Three-index conditions on a few orbitals: triplet NaO⁺, (6e, 8o)

The bond length is set to 2.52 Å. H is the Coulomb Hamiltonian of 6 electrons in the 8 natural orbitals of a ³A₂ CASSCF/cc-pVDZ solution, with 6 inner orbitals (4 a₁, 1 b₁, 1 b₂) kept full. This finite model is defined by its integrals in double precision, and its lower bounds say nothing about the continuum.

Orbitals (C2v labels; outer means beyond the valence shells):
1 (a₁): O 2sσ
2 (a₁): O 2pσ
3 (b₁), 4 (b₂): O 2pπ
5 (a₁): outer O pσ
6 (a₁): outer O sσ
7 (b₁), 8 (b₂): outer O pπ

The determinant Φ with occupations |22110000⟩ and unpaired spins up lies at −236.4696 hartree. E is H's lowest triplet eigenvalue, in millihartree (mEh) from there, and −E will be called the correlation energy. On which orbitals must T1 and T2′ be imposed to mend the DQG lower bound?

Energy bounds are rounded outwards (lower ones down, upper ones up). The gaps and percentages that follow come from the printed numbers.

⟨H⟩ is linear in the one- and two-electron density matrices (the moments), so its minimum under conditions that every state obeys is a lower bound, here certified in interval arithmetic. The minimizing moments are called the optimum. With annihilators a, occupations n = a†a and their total N, ⟨B†B⟩ ≥ 0 for any linear combination B of monomials aa (D), a†a† (Q) or a†a (G). For aaa (T1) or a†aa (T2), the three-electron terms cancel in ⟨B†B + BB†⟩ ≥ 0. T2′ is ⟨B†B + CC†⟩ ≥ 0, where C is of type a†aa and B adds single annihilators to it. With S_z = S = 1, the sum rules are ⟨X(N↑ − 4)⟩ = ⟨X(N↓ − 2)⟩ = ⟨XS₊⟩ = 0 for X = 1 or a†a.

Full CI (384 ³A₂ functions) gives a state Ψ with the leading weights |22110000⟩ 0.978, |20112000⟩ 0.0038, |21011010⟩ 0.0028, |21101001⟩ 0.0028, |11111100⟩ 0.0027, |12110100⟩ 0.0019 and occupations 1.989, 1.982, 0.995, 0.995, 0.018, 0.010, 0.006, 0.006. Ψ proves E ≤ −63.4776 and is numerically exact, so a lower bound's gap to that is its own slack. DQG gives E ≥ −69.86 in 0.8 s, a gap of 6.3824 mEh, or 10% of the correlation energy.

Restricted to k orbitals, T1 and T2′ are matrices with one row for each operator, or C(2k,3) + 2k C(2k,2) + 2k rows. The DQG optimum, with (uncertified) occupations 1.982, 1.839, 1.067, 1.067, 0.018, 0.012, 0.008, 0.008, violates them by over 10⁻⁵ on 2 of the 28 pairs, 22 of the 56 triples and 53 of the 70 quadruples of orbitals. An eigenvalue is the least value of a condition's mean square over B with coefficients of norm 1. Each line below adds the conditions on one of the most violated sets to DQG, or on all sets of a size at once, as separate matrices.
orbitals | rows | lowest eigenvalue | E ≥ | DQG gap closed
{3,7} | 32 | −0.00004 | −69.86 | 0%
{4,8} | 32 | −0.00004 | −69.86 | 0%
{1,5,6} | 116 | −0.0013 | −69.71 | 2.4%
{1,3,7} | 116 | −0.0010 | −69.80 | 0.9%
{1,4,8} | 116 | −0.0010 | −69.80 | 0.9%
{1,2,5,6} | 288 | −0.0034 | −68.15 | 27%
{1,3,6,7} | 288 | −0.0034 | −69.20 | 10%
{1,4,6,8} | 288 | −0.0034 | −69.20 | 10%
{1,3,5,6} | 288 | −0.0013 | −69.68 | 2.8%
all pairs | 896 | – | −69.86 | 0%
all triples | 6496 | – | −69.39 | 7.4%

Now grow the best of those quadruples, 1 [O 2sσ], 2 [O 2pσ], 5 [outer O pσ] and 6 [outer O sσ], by adding each time the orbital that exposes the lowest eigenvalue. The DQG optimum violates T1 on the set. Take B₁ = a₆↓a₅↑a₁↑ and B₂ = a₅↓a₅↑a₂↑ (braces are anticommutators).
rounded mean of | Ψ | DQG
{B₁†, B₁} = n₁↑n₅↑n₆↓ + (1−n₁↑)(1−n₅↑)(1−n₆↓) = 1 − n₁↑ − n₅↑ − n₆↓ + n₁↑n₅↑ + n₁↑n₆↓ + n₅↑n₆↓ | 0.0038 | 0.0038
{B₂†, B₂} = n₂↑n₅↑n₅↓ + (1−n₂↑)(1−n₅↑)(1−n₅↓) | 0.0005 | 0.0002
{B₁†, B₂} = [n₅↑ + (1−n₅↑)]a†₁↑a†₆↓a₅↓a₂↑ = a†₁↑a†₆↓a₅↓a₂↑ | 0.0008 | 0.0016
In the last column the cross term's size exceeds the Cauchy–Schwarz limit √(0.0038×0.0002) = 0.0009. For B = B₁ − 2B₂, ⟨B†B + BB†⟩ = 0.0038 + 4×0.0002 − 4×0.0016 = −0.0018, against 0.0026 in Ψ.
The DQG optimum violates T2′ on the set. Take B₁ = a†₂↓a₂↑a₁↑ and B₂ = a†₁↓a₅↑a₂↑.
rounded mean of | Ψ | DQG
{B₁†, B₁} = n₁↑n₂↑(1−n₂↓) + (1−n₁↑)(1−n₂↑)n₂↓ = n₂↓ + n₁↑n₂↑ − n₁↑n₂↓ − n₂↑n₂↓ | 0.0053 | 0.1445
{B₂†, B₂} = (1−n₁↓)n₂↑n₅↑ + n₁↓(1−n₂↑)(1−n₅↑) | 0.0005 | 0.0003
{B₁†, B₂} = −[n₂↑ + (1−n₂↑)]a†₁↑a†₁↓a₅↑a₂↓ = −a†₁↑a†₁↓a₅↑a₂↓ | −0.0002 | −0.0116
In the last column the cross term's size exceeds the Cauchy–Schwarz limit √(0.1445×0.0003) = 0.0066. For B = B₁ + 9B₂, ⟨B†B + BB†⟩ = 0.1445 + 81×0.0003 − 18×0.0116 = −0.0400, against 0.0422 in Ψ. With 288 rows on {1,2,5,6} (0.9 s), E ≥ −68.15: 27% of the DQG gap is closed.

Adding orbital 3, 4, 7 or 8 would expose an eigenvalue of −0.00059, −0.00059, −0.00025 or −0.00025, so 3 [O 2pπ] is next. The previous optimum violates T1 on the enlarged set. Take B₁ = a₃↑a₁↓a₁↑, B₂ = a₅↑a₃↓a₂↑ and B₃ = a₆↑a₃↓a₁↑, with {B₁†, B₂} = 0.
rounded mean of | Ψ | optimum
{B₁†, B₁} = n₁↑n₁↓n₃↑ + (1−n₁↑)(1−n₁↓)(1−n₃↑) = 1 − n₁↑ − n₁↓ − n₃↑ + n₁↑n₁↓ + n₁↑n₃↑ + n₁↓n₃↑ | 0.98625 | 0.98442
{B₂†, B₂} = n₂↑n₃↓n₅↑ + (1−n₂↑)(1−n₃↓)(1−n₅↑) | 0.00087 | 0.00092
{B₃†, B₃} = n₁↑n₃↓n₆↑ + (1−n₁↑)(1−n₃↓)(1−n₆↑) | 0.00135 | 0.00049
{B₁†, B₃} = [n₁↑ + (1−n₁↑)]a†₁↓a†₃↑a₆↑a₃↓ = a†₁↓a†₃↑a₆↑a₃↓ | 0.02189 | 0.02239
{B₂†, B₃} = [n₃↓ + (1−n₃↓)]a†₂↑a†₅↑a₆↑a₁↑ = a†₂↑a†₅↑a₆↑a₁↑ | 0.00034 | 0.00056
For B = B₁ + 14B₂ − 29B₃, the last column gives ⟨B†B + BB†⟩ = 0.98442 + 196×0.00092 + 841×0.00049 − 58×0.02239 − 812×0.00056 = −0.17651, against 0.74642 in Ψ.
The previous optimum violates T2′ on the enlarged set. Take B₁ = a†₃↓a₃↑a₁↑, B₂ = a†₁↓a₆↑a₁↑ and B₃ = a†₁↓a₅↑a₂↑, with {B₁†, B₃} = 0.
rounded mean of | Ψ | optimum
{B₁†, B₁} = n₁↑n₃↑(1−n₃↓) + (1−n₁↑)(1−n₃↑)n₃↓ = n₃↓ + n₁↑n₃↑ − n₁↑n₃↓ − n₃↑n₃↓ | 0.98978 | 0.92401
{B₂†, B₂} = n₁↑(1−n₁↓)n₆↑ + (1−n₁↑)n₁↓(1−n₆↑) | 0.00177 | 0.00089
{B₃†, B₃} = (1−n₁↓)n₂↑n₅↑ + n₁↓(1−n₂↑)(1−n₅↑) | 0.00050 | 0.00066
{B₁†, B₂} = −[n₁↑ + (1−n₁↑)]a†₁↓a†₃↑a₆↑a₃↓ = −a†₁↓a†₃↑a₆↑a₃↓ | −0.02189 | −0.02239
{B₂†, B₃} = [(1−n₁↓) + n₁↓]a†₁↑a†₆↑a₅↑a₂↑ = a†₁↑a†₆↑a₅↑a₂↑ | 0.00034 | 0.00056
For B = B₁ + 32B₂ − 24B₃, the last column gives ⟨B†B + BB†⟩ = 0.92401 + 1024×0.00089 + 576×0.00066 − 64×0.02239 − 1536×0.00056 = −0.07759, against 1.16706 in Ψ. With 580 rows on {1,2,3,5,6} (1.2 s), E ≥ −68.01: 29% of the DQG gap is closed.

Adding orbital 4, 7 or 8 would expose an eigenvalue of −0.00080, −0.0021 or −0.00047, so 7 [outer O pπ] is next. The previous optimum violates T1 on the enlarged set. Take B₁ = a₃↑a₁↓a₁↑ and B₂ = a₇↑a₃↓a₃↑.
rounded mean of | Ψ | optimum
{B₁†, B₁} = n₁↑n₁↓n₃↑ + (1−n₁↑)(1−n₁↓)(1−n₃↑) = 1 − n₁↑ − n₁↓ − n₃↑ + n₁↑n₁↓ + n₁↑n₃↑ + n₁↓n₃↑ | 0.9863 | 0.9840
{B₂†, B₂} = n₃↑n₃↓n₇↑ + (1−n₃↑)(1−n₃↓)(1−n₇↑) | 0.0007 | 0.0004
{B₁†, B₂} = [n₃↑ + (1−n₃↑)]a†₁↑a†₁↓a₇↑a₃↓ = a†₁↑a†₁↓a₇↑a₃↓ | −0.0182 | −0.0270
In the last column the cross term's size exceeds the Cauchy–Schwarz limit √(0.9840×0.0004) = 0.0198. For B = B₁ + 25B₂, ⟨B†B + BB†⟩ = 0.9840 + 625×0.0004 − 50×0.0270 = −0.1160, against 0.5138 in Ψ.
The previous optimum violates T2′ on the enlarged set. Take B₁ = a†₁↓a₇↑a₆↑, B₂ = a†₂↓a₇↑a₅↑ and B₃ = a†₃↓a₇↑a₃↑.
rounded mean of | Ψ | optimum
{B₁†, B₁} = (1−n₁↓)n₆↑n₇↑ + n₁↓(1−n₆↑)(1−n₇↑) = n₁↓ − n₁↓n₆↑ − n₁↓n₇↑ + n₆↑n₇↑ | 0.9866 | 0.9843
{B₂†, B₂} = (1−n₂↓)n₅↑n₇↑ + n₂↓(1−n₅↑)(1−n₇↑) | 0.9832 | 0.8563
{B₃†, B₃} = n₃↑(1−n₃↓)n₇↑ + (1−n₃↑)n₃↓(1−n₇↑) | 0.0010 | 0.0003
{B₁†, B₂} = −[n₇↑ + (1−n₇↑)]a†₂↓a†₆↑a₅↑a₁↓ = −a†₂↓a†₆↑a₅↑a₁↓ | −0.0022 | −0.0020
{B₁†, B₃} = −[n₇↑ + (1−n₇↑)]a†₃↓a†₆↑a₃↑a₁↓ = −a†₃↓a†₆↑a₃↑a₁↓ | −0.0219 | −0.0221
{B₂†, B₃} = −[n₇↑ + (1−n₇↑)]a†₃↓a†₅↑a₃↑a₂↓ = −a†₃↓a†₅↑a₃↑a₂↓ | 0.0181 | 0.0190
For B = B₁ − B₂ + 30B₃, the last column gives ⟨B†B + BB†⟩ = 0.9843 + 0.8563 + 900×0.0003 + 2×0.0020 − 60×0.0221 − 60×0.0190 = −0.3514, against 0.4742 in Ψ. With 1,024 rows on {1,2,3,5,6,7} (3.2 s), E ≥ −66.53: 52% of the DQG gap is closed.

Adding orbital 4 or 8 would expose an eigenvalue of −0.00065 or −0.00062, so 4 [O 2pπ] is next. With 1,652 rows on {1,2,3,4,5,6,7} (5.8 s), E ≥ −66.04: 60% of the DQG gap is closed.

Orbital 8 [outer O pπ] comes last. With 2,496 rows on {1,2,3,4,5,6,7,8} (12 s), E ≥ −63.5635: 99% of the DQG gap is closed, and 0.0859 mEh (0.14% of the correlation energy) is left.

So 6 of the 8 orbitals, with 41% of the rows, bring 53% of what all 8 gain.